Delsarte–Yudin and Cohn–Woo three-point bounds for 26 axes on ℝP⁶ with the long-range repulsion −r^(3/2)

N = 26 undirected axes in ℝ⁷ act as classical particles. Two at an angle θ have the distance r = sin θ. The energy E sums −r^(3/2) over all 325 pairs, and E₀ is its minimum.

Bounds are rounded outwards (lower ones down, upper ones up). The percentages that pairs and triples leave or close come from the printed bounds.

With t = cos²θ, a pair has f(t) = −(1 − t)^(3/4). The zonal polynomials of ℝP⁶ are P₁ = (7t − 1)/6, P₂ = (33t² − 18t + 1)/16, P₃ = (143t³ − 143t² + 33t − 1)/32, P₄ = (4199t⁴ − 6188t³ + 2730t² − 364t + 7)/384, … By the addition theorem, each structure factor S_k = 1 + (1/13) Σ_pairs P_k(t) is a sum of squares. For h = Σ c_k P_k,
E = 338 c₀ − 13 h(1) + Σ_pairs (f − h) + 13 Σ_(k≥1) c_k S_k,
so E₀ ≥ 338 c₀ − 13 h(1) if h ≤ f and c₁, c₂, … ≥ 0.

Where should h touch f? The uniform moments are ⟨t^j⟩ = 1/7, 1/21, … If S₁ to S_m vanished, a particle's 25 partners would have Σ t^j = 26⟨t^j⟩ − 1 = 19/7, 5/21, … up to j = m. Rule m, the Gauss or Radau quadrature for these sums, puts w partners at each root t of a polynomial. As f's derivatives are nonnegative, its Hermite interpolant there is an h ≤ f. Each has c_k ≥ 0, and proves E₀ ≥ 13 Σ w f. The last column is the rule's own 1 + Σ w P_(m+1)(t), which no real configuration can make negative. All entries are calculated from the unrounded t and w.
m | polynomial | t (w) | f(t) | lower bound | S_(m+1)
1 | 175t − 19 | 0.109 (25) | −0.9174 | −298.1593 | 0.12
At m = 2 the rule needs w = −5.9 at t = 0. Rule 1 has S₃ = 1.8, S₄ = 0.50, S₅ = 1.2, S₆ = 1.0, S₇ = 0.88, and nothing negative up to k = 12, so by duality those degrees add nothing.

The tangent at t = 0.1 is, to 6 decimals,
h = −0.924021 + 0.770018(t − 0.1)
= −1.001023 + 0.770018t
= −0.89102 + 0.660015 P₁.
Here f − h = (t − 0.1)² f⁽²⁾(ξ)/2 ≥ 0, h(1) = −0.231005 and E₀ ≥ −298.162.

Rule 1 needs equiangular axes with Σ_z (x·z)(z·y) = (26/7) x·y. Among the 24 triangles on a pair, positive minus negative products of cosines would number (12/7)/√t = 5.2027, so 14.601 would be positive, which isn't an integer. About one particle, each of its partners would see others at azimuthal cosines 0.248 (×14.601), −0.491 (×9.399), so (from the unrounded values) their structure factors on S⁵ would start 0, 0, 0.17, 0.09, 2.25, 1.66.

For three distinct particles x, y, z let u = x·y, v = x·z, p = y·z − uv and q = (1 − u²)(1 − v²). The zonal polynomials of the azimuths about x become Q₀ = 1, Q₁ = p, Q₂ = (6p² − q)/5, Q₃ = (8p³ − 3pq)/5, Q₄ = (80p⁴ − 48p²q + 3q²)/35, Q₅ = (24p⁵ − 20p³q + 3pq²)/7, … Averaged over triples, for i, j of the parity of k, M_k[i, j] = 24⟨u^i v^j Q_k⟩ + ⟨u^(i+j) (1 − u²)^k⟩ is positive semidefinite, by the same addition theorem, and the Gram determinant requires q ≥ p². A semidefinite program adds this up to total degree D, and interval arithmetic verifies its bound (D = 20 lost precision and is left out).
D | moments | nearest shells t (w) with w > 0.06, uncertified | lower bound | seconds
8 | 14 | 0.11 (25) | no gain | 0.3
12 | 33 | 0.11 (25) | no gain | 0.5
16 | 63 | 0.11 (25) | no gain | 1.3

The best of 1000 numerical descents has, numerically, 2 kinds of site (16 + 10). Its pairs lie at t = 0.055 (×40), 0.068 (×5), 0.097 (×160), 0.136 (×40), 0.147 (×80), where f = −0.9588, −0.9482, −0.9261, −0.8959, −0.8877 (at the unrounded t). Its verified energy gives −298.1593 ≤ E₀ ≤ −298.1260. Random positions average −288.302, so the correlation energy (the amount that the upper bound saves) is 9.824. Pairs alone leave 0.34% of the correlation energy. Triples close 0% of that at D = 8, 0% at D = 12 and 0% at D = 16, leaving 0.34%.